Classical Heisenberg spins on the Shastry–Sutherland lattice, with J₁, J₂, J₅, J₆ and J₇

The infinite Shastry–Sutherland lattice has sites (1,−2), (−2,−1), (2,1), (−1,2), repeated with periods (6,0) and (0,6), with metric R² = x² + y². Each site has a classical unit vector S in three dimensions, and H = Σ J Sᵢ·Sⱼ, counting each pair once, with couplings labelled by symmetry class.

class | R² | example | pairs per site
1 | 8 | (4,−1) to (2,1) | 1/2
2 | 10 | (2,1) to (−1,2) | 2
5 | 34 | (1,−2) to (−4,1) | 2
6 | 36 | (−4,1) to (2,1) | 2
7 | 58 | (−5,−2) to (2,1) | 2

Bound the ground-state energy per site, E₀, for (J₁, J₂, J₅, J₆, J₇) = (4, −3, 1, 1, 1), (−5, −1, 1, 2, −1), (10, 9, −5, 2, 4) and (−20, −9, 16, 2, 12).

Decimal bounds are rounded outwards (lower ones down, upper ones up). The field that saturates the spins is rounded up, and gaps come from the printed bounds.

The Luttinger–Tisza method relaxes |S| = 1 on every site to ⟨|S|²⟩ = 1 on average. The energy is then a quadratic form in Fourier modes, so E₀ ≥ min λ(k), where λ is the lowest eigenvalue of Λ = ½ Σ J e^(ik·r), summed over the separations r from one sublattice to another. Here k·r = ux + vy, and the sublattices are those of (2,1), (1,−2), (−1,2) and (−2,−1). The nonzero upper entries are
Λ₁₁ = Λ₂₂ = Λ₃₃ = Λ₄₄ = J₆(cos 6u + cos 6v)
Λ₁₂ = Λ₃₄ = (1/2)J₂(e^(i(−u+3v)) + e^(i(−u−3v))) + (1/2)J₅(e^(i(5u+3v)) + e^(i(5u−3v))) + (1/2)J₇(e^(i(−7u+3v)) + e^(i(−7u−3v)))
Λ₁₃ = Λ₂₄ = (1/2)J₂(e^(i(3u+v)) + e^(i(−3u+v))) + (1/2)J₅(e^(i(3u−5v)) + e^(i(−3u−5v))) + (1/2)J₇(e^(i(3u+7v)) + e^(i(−3u+7v)))
Λ₁₄ = (1/2)J₁ e^(i(2u−2v))
Λ₂₃ = (1/2)J₁ e^(i(−2u−2v))

Symmetric points of the zone, with some exact eigenvalues, are:
k₁ = (0°, 0°): (J₁ − 4J₂ − 4J₅ + 4J₆ − 4J₇)/2, (4J₆ − J₁)/2 (×2), (J₁ + 4J₂ + 4J₅ + 4J₆ + 4J₇)/2
k₂ = (30°, 0°)
k₃ = (30°, 30°): (−J₁ − 4J₆)/2 (×2), (J₁ − 4J₆)/2 (×2)

For (4, −3, 1, 1, 1), in terms of each class's mean C = ⟨Sᵢ·Sⱼ⟩, the energy per site is E = 2C₁ − 6C₂ + 2C₅ + 2C₆ + 2C₇ ≥ −14. A squared sum of the spins a, b, c, … of a cluster is never negative, and averaging it over the cluster's symmetry images constrains these means. Brackets give the classes of its pairs. Elaborate squares can do better than simple ones, but are listed only where they match the best bound from λ.
On the triangle a (2,1), b (−1,2), c (1,4) [bc in class 1; ab, ac in 2], L₁ = ⟨|b + c − a|²⟩ = 3 + 2C₁ − 4C₂ ≥ 0.
On the 4-site cluster a (1,−2), b (2,1), c (5,2), d (−2,5) [ab, bc in 2; ac, bd in a further class 4, with R² = 32; ad, cd in 7], ⟨|a − b + c + d|²⟩ = 4 − 4C₂ + 4C₇, so L₂ = 1 − C₂ + C₇ ≥ 0.
On a (4,−1), b (2,1), c (−1,2), d (1,4) [ab, cd in 1; bc, bd in 2; ac, ad in 5], ⟨|a − b + c + d|²⟩ = 4 − 4C₂ + 4C₅, so L₃ = 1 − C₂ + C₅ ≥ 0.
On (1,−2), (2,1), (1,4) [ab, bc in 2; ac in 6], L₄ = ⟨|a − b + c|²⟩ = 3 − 4C₂ + 2C₆ ≥ 0.
On a (−2,−1), b (2,1), c (−1,2), d (5,2), e (1,4) [ce in 1; ac, bc, bd, be in 2; ab, de in a further class 3, with R² = 20; ae in 5; cd in 6; ad in 7], L₅ = ⟨|a − b + c + d + e|²⟩ = 5 + 2C₁ − 4C₂ + 2C₅ + 2C₆ + 2C₇ ≥ 0. So E + 25/4 = (1/4)L₁ + (1/2)L₂ + (1/2)L₃ + (1/4)L₄ + (3/4)L₅ ≥ 0.
In floating point, λ = 0, −5.3852, −4 at the symmetric points. The least found is −5.4156, at k = (28.6°, 0°). A grid of N steps along each reciprocal period misses at most B(2π/N)²/8, where B sums bounds on Λ's second derivatives in those phases. With B = 83/9, the grids N = 8, 64, 8192 (refined only where needed, in interval arithmetic) have the least λ = −5.3852, −5.41267, −5.41556, and so prove E₀ ≥ −6.10, −5.4238, −5.4156, in 0.1 s.
Coplanar spins at azimuth k·r + φ on the site at r (one φ for each sublattice), with k = (28.6°, 0°), φ = (0°, 7.4°, 180°, −172.6°), all at polar angle 90° (as whenever none is given), have C = (−0.42894, 0.42954, −0.47137, 0.00536, −0.52419) and E ≤ −5.4155. So −5.4156 ≤ E₀ ≤ −5.4155. Relative to the size of the upper bound, the gaps were 159% (bonds), 15% (squares) and 0.0018% (Luttinger–Tisza, all from the grid and rounding). The lower bound used only ⟨|S|²⟩ = 1, so it holds for every mode. The uniform mode has eigenvalue 2, so at magnetization M, E ≥ −5.4156 + 7.4156M², and a field h ≥ 14.84, which adds −hM, saturates the spins.

For (−5, −1, 1, 2, −1), E = −(5/2)C₁ − 2C₂ + 2C₅ + 4C₆ − 2C₇ ≥ −25/2.
On a (1,−2), b (−4,1), c (2,1), d (1,4) [ac, cd in 2; ab, bd in 5; ad, bc in 6], ⟨|a + b + c + d|²⟩ = 4 + 4C₂ + 4C₅ + 4C₆, so L₆ = 1 + C₂ + C₅ + C₆ ≥ 0.
On a (1,−2), b (2,1), c (8,1), d (1,4) [ab, bd in 2; ad, bc in 6; ac, cd in 7], ⟨|b + c − a − d|²⟩ = 4 − 4C₂ + 4C₆ − 4C₇, so L₇ = 1 − C₂ + C₆ − C₇ ≥ 0.
On a (−4,1), b (2,1), c (−1,2), d (1,4) [cd in 1; ac, bc, bd in 2; ad in 5; ab in 6], ⟨|a + b − c + d|²⟩ = 4 − 2C₁ − 2C₂ + 2C₅ + 2C₆, so L₈ = 2 − C₁ − C₂ + C₅ + C₆ ≥ 0. So E + 13/2 = L₆ + 2L₇ + L₈ + (3/2)(1 − C₁) ≥ 0.
Here λ = −1/2, −2.6926, −13/2 at the symmetric points. The least found is −13/2, at k₃.
Coplanar spins with k = (30°, 30°), φ = (0°, 180°, −60°, 0°) have C = (1, 0, 0, −1, 0) and E = −13/2. So E₀ = −13/2. The gaps were 92% (bonds) and 0 (squares).

For (10, 9, −5, 2, 4), E = 5C₁ + 18C₂ − 10C₅ + 4C₆ + 8C₇ ≥ −45.
On the sites of L₁, L₉ = ⟨|a + b + c|²⟩ = 3 + 2C₁ + 4C₂ ≥ 0.
On (1,−2), (8,1), (1,4) [ac in 6; ab, bc in 7], ⟨|a + 2b + c|²⟩ = 6 + 2C₆ + 8C₇, so L₁₀ = 3 + C₆ + 4C₇ ≥ 0.
On the sites of L₃, ⟨|b + c + d − a|²⟩ = 4 + 4C₂ − 4C₅, so L₁₁ = 1 + C₂ − C₅ ≥ 0.
On the sites of L₇, ⟨|a + b + c + d|²⟩ = 4 + 4C₂ + 4C₆ + 4C₇, so L₁₂ = 1 + C₂ + C₆ + C₇ ≥ 0.
On (4,−1), (−1,2), (1,4) [bc in 1; ab, ac in 5], L₁₃ = ⟨|b + c − a|²⟩ = 3 + 2C₁ − 4C₅ ≥ 0. So E + 131/6 = (23/12)L₉ + (4/3)L₁₀ + (23/3)L₁₁ + (8/3)L₁₂ + (7/12)L₁₃ ≥ 0.
Here λ = −7, −11.1803, −9 at the symmetric points. The least found is −19.1031, at k = (12.9°, 12.9°). With B = 292/9, the grids N = 8, 64, 8192 have the least λ = −18.6815, −19.0978, −19.1031, and so prove E₀ ≥ −21.2, −19.137, −19.1032. The eigenvector there would need |S|² = (0.75, 1.25, 1.25, 0.75) on the sublattices.
Coplanar spins with k = (12.8°, 12.8°), φ = (0°, −120°, 120°, 0°) have C = (0.00589, −0.53247, 0.43824, 0.22835, −0.68142) and E ≤ −18.4753. Noncoplanar spins, optimized in the 32-site cell with periods (12,12), (12,−12) (directions not listed), have C = (−0.267684, −0.481753, 0.481753, 0, −0.481753) and E ≤ −18.6815. So −19.1032 ≤ E₀ ≤ −18.6815. The gaps were 141% (bonds), 17% (squares) and 2.3% (Luttinger–Tisza).

For (−20, −9, 16, 2, 12), E = −10C₁ − 18C₂ + 32C₅ + 4C₆ + 24C₇ ≥ −88.
On the parallelogram a (−5,−2), b (1,−2), c (−4,1), d (2,1) [ac, bd in 2; bc in 5; ab, cd in 6; ad in 7], ⟨|a − b − c + d|²⟩ = 4 − 4C₂ + 2C₅ − 4C₆ + 2C₇, so L₁₄ = 2 − 2C₂ + C₅ − 2C₆ + C₇ ≥ 0.
On a (−2,−1), b (4,−1), c (2,1), d (5,2), e (1,4) [bc in 1; bd, cd, ce in 2; ac, de in 3; ae, be in 5; ab in 6; ad in 7], ⟨|2a + 2b − c + d + 2e|²⟩ = 14 − 4C₁ − 2C₂ + 16C₅ + 8C₆ + 4C₇, so L₁₅ = 7 − 2C₁ − C₂ + 8C₅ + 4C₆ + 2C₇ ≥ 0.
On the sites of L₅, ⟨|2a − b − 2c + d + 2e|²⟩ = 14 − 8C₁ − 10C₂ + 8C₅ − 4C₆ + 4C₇, so L₁₆ = 7 − 4C₁ − 5C₂ + 4C₅ − 2C₆ + 2C₇ ≥ 0.
On a (1,−2), b (−2,−1), c (5,2), d (−2,5), e (4,5) [ab, ce in 2; ac in 4; bd, de in 6; ad, ae, bc, cd in 7; be in a further class 9, with R² = 72], ⟨|2a + b + 2c + 2d + e|²⟩ = 14 + 8C₂ + 8C₆ + 24C₇ + 8C₄ + 2C₉, so 7 + 4C₂ + 4C₆ + 12C₇ + 4C₄ + C₉ ≥ 0. On a (2,−5), b (1,−2), c (4,−1), d (2,1), e (−1,2), f (5,2) [cd in 1; ab, bc, bd, cf, de, df in 2; ac, be in 3; bf in 4; ce in 5; ad, ef in 6; ae, af in 7], ⟨|2a − b + c − d + 2e + f|²⟩ = 12 − 2C₁ − 8C₂ + 4C₅ + 12C₇ − 2C₄, so 6 − C₁ − 4C₂ + 2C₅ + 6C₇ − C₄ ≥ 0. On a (5,−4), b (−2,−1), c (4,−1), d (2,1), e (−1,2), f (5,2) [cd in 1; ac, be, cf, de, df in 2; bd in 3; ad, ce in 5; af, bc, ef in 6; ab, bf in 7; ae in 9], ⟨|2a + 2b − c + d − e + f|²⟩ = 12 − 2C₁ − 10C₂ + 6C₅ − 2C₆ + 12C₇ + 4C₃ − 4C₉, so 6 − C₁ − 5C₂ + 3C₅ − C₆ + 6C₇ + 2C₃ − 2C₉ ≥ 0. On a (1,−2), b (−2,−1), c (2,1), d (5,2), e (−2,5), f (4,5) [ab, ac, cd, df in 2; bc, cf in 3; ad, ce in 4; be, ef in 6; ae, af, bd, de in 7; bf in 9], ⟨|2a + b − c + d + 2e + f|²⟩ = 12 + 8C₆ + 18C₇ − 4C₃ + 2C₉, so 6 + 4C₆ + 9C₇ − 2C₃ + C₉ ≥ 0. Adding these four with weights 1, 4, 1 and 1 cancels C₃, C₄ and C₉ and leaves L₁₇ = 43 − 5C₁ − 17C₂ + 11C₅ + 7C₆ + 51C₇ ≥ 0. So E + 44 = (803/191)L₁₄ + (1103/382)L₁₅ + (179/382)L₁₆ + (49/191)L₁₇ + (204/191)(1 − C₁) ≥ 0.
Here λ = −44, −38.3275, −14 at the symmetric points. The least found is −44, at k₁.
Collinear spins with k = (0°, 0°), φ = (0°, 180°, 180°, 0°) have C = (1, −1, −1, 1, −1) and E = −44. So E₀ = −44. The gaps were 100% (bonds) and 0 (squares).